Exact dimer ground states of a spin-(1, 1, ½, ½) chain with two dimers per cell

Each cell n ∈ ℤ has spins aₙ, bₙ, cₙ and dₙ of lengths 1, 1, ½ and ½ (ħ = 1), in that order. With Tₙ = aₙ + bₙ and Uₙ = cₙ + dₙ,

H = D + λV, D = Σₙ [0.5 Tₙ² + 0.5 Uₙ²], V = Σₙ [cₙ·Tₙ₊₁ + dₙ·Uₙ₊₁ + bₙ·Uₙ + bₙ₊₁·Uₙ].

Singlets on these dimers have energy 0. Bracket the range −λ₋ ≤ λ ≤ λ₊ in which no state is lower.

Bounds are rounded outwards (lower ones down, upper ones up), but values after ≈ are rounded to the nearest. Percentages come from the printed bounds.

If C is a spin, or a sum of spins, outside a dimer of total spin T, and has length at most ℓ, then −r T²/2 ≤ C·T ≤ ℓ T²/2, with r = 1 for ℓ = ½ and ℓ + 1 otherwise, the triplet being the worst case. H ≥ 0 as long as each dimer's term in D pays for its terms in λV.

For λ > 0, the terms of V, grouped by dimer, obey cₙ₋₁·Tₙ ≥ −Tₙ²/2 and (dₙ₋₁ + bₙ + bₙ₊₁)·Uₙ ≥ −(7/2) Uₙ²/2, so λ₊ ≥ 2/7. H is also the sum of the translates of

0.5 T₂² + 0.19 U₁² + 0.31 U₂² + λ[c₁·T₂ + d₁·U₂ + b₂·U₂ + b₂·U₁],

which on c₁…d₂ first turns negative at |λ| = 0.6183 for total spin 0, 0.4637 for 1, 0.6807 for 2 and 3.8126 for 3 (and no sooner for any other), so λ₊ ≥ 0.463.

Any state with ⟨λV⟩ < 0 wins once |λ| > ⟨D⟩/|⟨V⟩|. Trial states that gained little or nothing are left out. As a product state that repeats every two cells, couple c₁ + a₂ (spin 3/2) with b₂ to total spin ½, pointing up, so that ⟨c₁·b₂⟩ = −5/6, ⟨a₂·b₂⟩ = −5/3, ⟨cᶻ₁⟩ = 5/18, ⟨aᶻ₂⟩ = 5/9 and ⟨bᶻ₂⟩ = −1/3; likewise c₂ + a₃ with b₃, pointing up; couple d₁ with d₂ to a singlet, so that ⟨d₁·d₂⟩ = −3/4. Per cell this has ⟨D⟩ = 13/12 and ⟨V⟩ = −353/216, so λ₊ ≤ 234/353 ≈ 0.6629. The best state of a finite run, with singlets elsewhere, gives λ₊ ≤ 0.6034 on a₁…b₂ (total spin 1) and 0.5331 on c₁…b₃ (1). Matrix-product states of bond dimension χ give λ₊ ≤ 0.9426/1.7991 ≤ 0.524 (χ = 8) and 0.6870/1.3366 ≤ 0.514 (χ = 16). The shares printed above for c₁…d₂ are rounded, so its optimized bound below is higher. Sharing each term among its copies in a cluster, equally or optimally, gives these lower bounds on λ₊:

best cluster tried of each length | equal shares | optimized | short of 0.514 by | time
c₁…d₂ | 0.431 | 0.464 | 9.7% | 0.04 s
c₁…a₃ | 0.431 | 0.464 | 9.7% | 0.05 s
c₁…b₃ | 0.352 | 0.465 | 9.5% | 0.2 s
d₁…d₃ | 0.305 | 0.472 | 8.2% | 0.6 s
c₁…d₃ | 0.414 | 0.490 | 4.7% | 3 s

So 0.49 ≤ λ₊ ≤ 0.514. The lower bound comes from the row c₁…d₃, and the upper from the state with χ = 16, by separate certificates that are not printed.

For λ < 0, the terms of −V, grouped by dimer, obey −cₙ₋₁·Tₙ ≥ −(1/2) Tₙ²/2 and −(dₙ₋₁ + bₙ + bₙ₊₁)·Uₙ ≥ −(5/2) Uₙ²/2, so λ₋ ≥ 2/5. H is also the sum of the translates of

0.5 T₂² + 0.25 U₁² + 0.25 U₂² + λ[c₁·T₂ + d₁·U₂ + b₂·U₂ + b₂·U₁],

which on c₁…d₂ first turns negative at |λ| = 0.5850 for total spin 1, 0.5742 for 2, 0.8024 for 3 and 1.1429 for 4 (and no sooner for any other), so λ₋ ≥ 0.574.

As a product state that repeats every cell, couple b₁ + c₁ (spin 3/2) with a₁ to total spin ½, pointing up, so that ⟨a₁·b₁⟩ = −5/3, ⟨a₁·c₁⟩ = −5/6, ⟨bᶻ₁⟩ = 5/9, ⟨cᶻ₁⟩ = 5/18 and ⟨aᶻ₁⟩ = −1/3; point d₁ up. Per cell this has ⟨D⟩ = 11/9 and ⟨V⟩ = 269/162, so λ₋ ≤ 198/269 ≈ 0.7361. Matrix-product states give λ₋ ≤ 1.3945/2.3262 ≤ 0.5995 (χ = 4) and 1.2973/2.2005 ≤ 0.5896 (χ = 8). The shares printed above for c₁…d₂ are rounded, so its optimized bound below is higher. Clusters give these lower bounds on λ₋:

best cluster tried of each length | equal shares | optimized | short of 0.5896 by | time
c₁…d₂ | 0.574 | 0.577 | 2.1% | 0.02 s
c₁…a₃ | 0.574 | 0.577 | 2.1% | 0.03 s
c₁…b₃ | 0.464 | 0.579 | 1.8% | 0.2 s
d₁…d₃ | 0.474 | 0.5808 | 1.5% | 0.5 s
c₁…d₃ | 0.547 | 0.5848 | 0.81% | 3 s

So 0.5848 ≤ λ₋ ≤ 0.5896. The lower bound comes from the row c₁…d₃, and the upper from the state with χ = 8, by separate certificates that are not printed.